Five neutrons in the 1g9/2 shell with a quadrupole force: bounds on the lowest I = 13/2 level

Five neutrons occupy one j = 9/2 orbit, a finite basis of 10 states. In MeV,
H = −n₀ − 0.65 n₂ − 0.02 n₄ + 0.48 n₆ + 0.18 n₈,
where n_J counts the pairs of angular momentum J = 0, 2, …, 8. The pair energies are those of a pure quadrupole–quadrupole attraction, rounded. Bound E, the lowest of the two levels with total spin I = 13/2.

Bounds are rounded outwards (lower ones down, upper ones up), and the certificate's collected terms down. Gaps and percentages come from the printed numbers.

⟨H⟩ depends only on the mean n_J ≥ 0, so minimizing it under any conditions that every state obeys bounds E from below. There are 5·4/2 = 10 pairs, so E ≥ 10·(−1) = −10. Written as a sum over pairs, I² fixes X = 6 n₂ + 20 n₄ + 42 n₆ + 72 n₈ at I(I + 1) + 5·3·j(j + 1) = 195/4 + 1485/4 = 420. These sum rules give −3.12, at n₀ = 25/6 and n₈ = 35/6.

The square of the rank-k multipole operator (k = 2, …, 9) can't be negative. Recoupled into pairs, it is G_k = 5 + 2 Σ R_k(J) n_J ≥ 0, with R_k(J) = −10{9/2 9/2 J; 9/2 9/2 k} (a 6j symbol). With v particles unpaired (the seniority), the quasi-spin Casimir gives n₀ = (5 − v)(7 − v)/20. The levels divide into 1 with v = 3 and 1 with v = 5, so n₀ ≤ 2/5.

Of these 9 inequalities the minimum violates five. Each step imposes the violated one that raises the bound most. Only the closest runners-up are named, and bounds come from the unrounded minima.
1. G₃ = 5 − (858 n₀ + 299 n₂ − 347 n₄ − 160 n₆ + 420 n₈)/429 is −9.04 there. Imposing G₃ ≥ 0 gives E ≥ −0.96, at n₂ ≈ 2.78, n₄ ≈ 2.24 and n₈ ≈ 4.98. In its place, G₉ (which was −3.3) would give −1.99, n₀ ≤ 2/5 would give −2.09 and G₅ (which was −6.1) would give −2.49.
2. G₄ = 5 + (2574 n₀ + 39 n₂ − 1051 n₄ + 984 n₆ − 1116 n₈)/1287 is −1.06 there. Imposing G₄ ≥ 0 gives E ≥ −0.87, at n₀ ≈ 0.799, n₂ ≈ 1.37, n₄ ≈ 2.92 and n₈ ≈ 4.91.
3. Imposing n₀ ≤ 2/5 gives E ≥ −0.82, at n₀ = 2/5, n₂ ≈ 2.126, n₄ ≈ 2.341, n₆ ≈ 0.3056 and n₈ ≈ 4.828.
Now all 9 hold. For a certificate, subtract the conditions with rounded multipliers, collect terms, and give all 10 pairs the lowest coefficient:
H ≥ H − 0.3678 G₃ − 0.1856 G₄ − 0.1364 (2/5 − n₀) − 0.01667 (X − 420)
≥ 4.1798 − 0.4992 n₀ − 0.4993 n₂ − 0.4994 n₄ − 0.4993 n₆ − 0.4993 n₈
≥ 4.1798 − 10·0.4994 ≥ −0.82.
Leaving out one group at a time, the linear program falls to −2.09 without the odd-rank G_k, to −0.96 without the even-rank G_k and to −0.87 without seniority.

Trial states in this sector bound E from above. The best I = 13/2 vector in 9 determinants (6 ms), with n_J ≈ 0.40, 1.52, 2.24, 1.83, 4.02, gives E ≤ 0.18. (The state of seniority 3 does as well, to two decimals.) (A state of greatest G₂ does as well, to two decimals.) The best vector's excess of 1.00 MeV over −0.82 comes from the certificate's terms (multiplier times value in the unrounded state), led by 0.3678·1.70 for G₃ (63%) and 0.1856·1.93 for G₄ (36%). The other 1% is rounding and smaller terms.

For O of the form a†a†a† (T1) or a†a†a (T2), the three-body terms of O†O + OO† ≥ 0 cancel, which leaves 22 matrix conditions on the n_J, of size ≤ 5. Step 3 violates ten, above all T2 at rank 3/2. That one implies 110 n₀ + 19 n₂ + 14 n₄ + 233 n₆ − 123 n₈ ≥ 0, where step 3 has −405, and this cut alone gives −0.34. With all 22, a minimum (uncertified) has n_J ≈ 0.40, 1.88, 1.73, 1.90, 4.09.
conditions | E ≥ | gap | time
sum rules | −3.12 | 367% | <1 ms
linear program | −0.82 | 111% | <1 ms
+ T1 | −0.17 | 39% | 20 ms
+ T2 | −0.02 | 22% | 40 ms
Gaps to the upper bound are shares of the 0.90 MeV of binding below 1.08, the mean energy of all states. So −0.02 ≤ E ≤ 0.18 MeV, with the lower bound from the T2 row, whose own certificate isn't printed.

Nearby spins have these numbers of levels, two lower bounds and upper bound.
I | levels | linear program | + T1, T2 | E ≤
5/2 | 2 | −1.48 | −0.52 | −0.21
7/2 | 2 | −1.37 | −0.46 | −0.32
9/2 | 3 | −1.23 | −0.42 | −0.16
11/2 | 2 | −1.03 | −0.23 | 0.37
13/2 | 2 | −0.82 | −0.02 | 0.18
15/2 | 2 | −0.57 | 0.23 | 0.93
17/2 | 2 | −0.28 | 0.51 | 0.60
19/2 | 1 | 0.09 | 0.91 | 1.75
The ground state lies at or below −0.32. Run on all 12 possible spins, listed or not, the linear program leaves I ≤ 15/2 for it, the least bound among the rest being −0.28 at I = 17/2. Adding T1 and T2 leaves 3/2 ≤ I ≤ 9/2, the least bound among the rest being −0.25 at I = 1/2.